Certified correlations of the spin-(1, ½, 1) Heisenberg trimerized chain

Each cell n ∈ ℤ has spins aₙ, bₙ and cₙ of lengths 1, ½ and 1 (ħ = 1), and

H = Σₙ [aₙ·bₙ + bₙ·cₙ + 0.5 cₙ·aₙ₊₁].

Bound the mean of O = aₙ·cₙ, averaged over n, in every ground state, and then other correlations.

Bounds are rounded outwards (lower ones down, upper ones up). Widths come from the printed bounds.

The spectrum of O runs from −2 to 1. A matrix-product state of bond dimension χ = 48 has energy at most U = −2.1916 per cell. A ground state of H is a trial state for H + tΣₙO, so if that operator's energy is at least L(t), then t⟨O⟩ ≥ L(t) − U.

For t = 0.25, that operator is the sum of the translates of

K = a₂·b₂ + b₂·c₂ + 0.25 c₁·a₂ + 0.25 c₂·a₃ + 0.25 a₂·c₂.

The lowest sectors of K begin at −2.08105 for total spin ½, −1.804 for 3/2 and −1.341 for 5/2. So ⟨O⟩ ≥ (−2.082 + 2.1916)/0.25 ≥ 0.438.

Averaged over translations, any state's density matrix on the consecutive sites a₁, b₁, c₁, a₂, b₂, c₂, a₃, b₃ (written a₁…b₃) has equal marginals on its first and last five spins. Minimizing the energy over all such matrices, at round values of t picked with hindsight from the optimization below, gives:

t | L(t) | ⟨O⟩
−1 | −3.138 | ≤ 0.947
−0.5 | −2.662 | ≤ 0.941
−0.2 | −2.3896 | ≤ 0.990
0.1 | −2.1491 | ≥ 0.425
0.2 | −2.0837 | ≥ 0.539
0.5 | −1.994 | ≥ 0.395

With t optimized for each side, and shown rounded, the interval closes as follows. Each row rests on separate certificates, which are not printed. At infinite t, H drops out, which leaves a bound on O alone, such as an end of its spectrum. Widths are fractions of the operator's spectral range.

best cluster tried of each length, by L(0) | L(0) | best t (lower, upper) | ⟨O⟩ | width | time
a₁…a₂ | −2.339 | 0.326, −∞ | 0.138 to 1 | 29% | 0.2 s
c₁…a₃ | −2.263 | 0.288, −5.1 | 0.449 to 0.999 | 18% | 0.1 s
a₁…c₂ | −2.263 | 0.288, −5.1 | 0.449 to 0.999 | 18% | 0.2 s
a₁…a₃ | −2.227 | 0.2463, −0.62 | 0.535 to 0.946 | 14% | 0.3 s
a₁…b₃ | −2.224 | 0.24, −0.56 | 0.545 to 0.939 | 13% | 0.9 s

Without any U, a₁…b₃ allows −2 to 1; with U = −1.49999 (χ = 1), −0.882 to 1; with U = −2.128 (χ = 2), 0.337 to 0.995; with U = −2.179 (χ = 4), 0.496 to 0.958.

The same method bounds other means. The last two columns, from the density matrix that gives L(0) and from the trial state, are uncertified.

operator | spectral range | proved on a₁…b₃ | width | at L(0) | trial state
aₙ·bₙ | 1.5 | −0.845 to −0.582 | 18% | −0.726 | −0.711
cₙ·aₙ₊₁ | 3 | −1.695 to −1.419 | 9.2% | −1.582 | −1.541
(cₙ·aₙ₊₁)² | 3 | 2.448 to 3.094 | 22% | 2.796 | 2.692
aₙ·cₙ | 3 | 0.545 to 0.939 | 13% | 0.780 | 0.744
bₙ·aₙ₊₁ | 1.5 | 0.311 to 0.479 | 11% | 0.414 | 0.396
aₙ·aₙ₊₁ | 3 | −1.047 to −0.461 | 20% | −0.776 | −0.689
bₙ·bₙ₊₁ | 1 | −0.244 to −0.058 | 19% | −0.151 | −0.128
aₙ·bₙ₊₁ | 1.5 | 0.147 to 0.412 | 18% | 0.307 | 0.228
cₙ·aₙ₊₂ | 3 | 0.364 to 0.866 | 17% | 0.664 | 0.542

These averages over n have consequences. The spins aₙ and bₙ are entangled for at least some n, as −0.582 < −0.5, the limit for separable states. The spins cₙ and aₙ₊₁ are entangled for at least some n, as −1.419 < −1.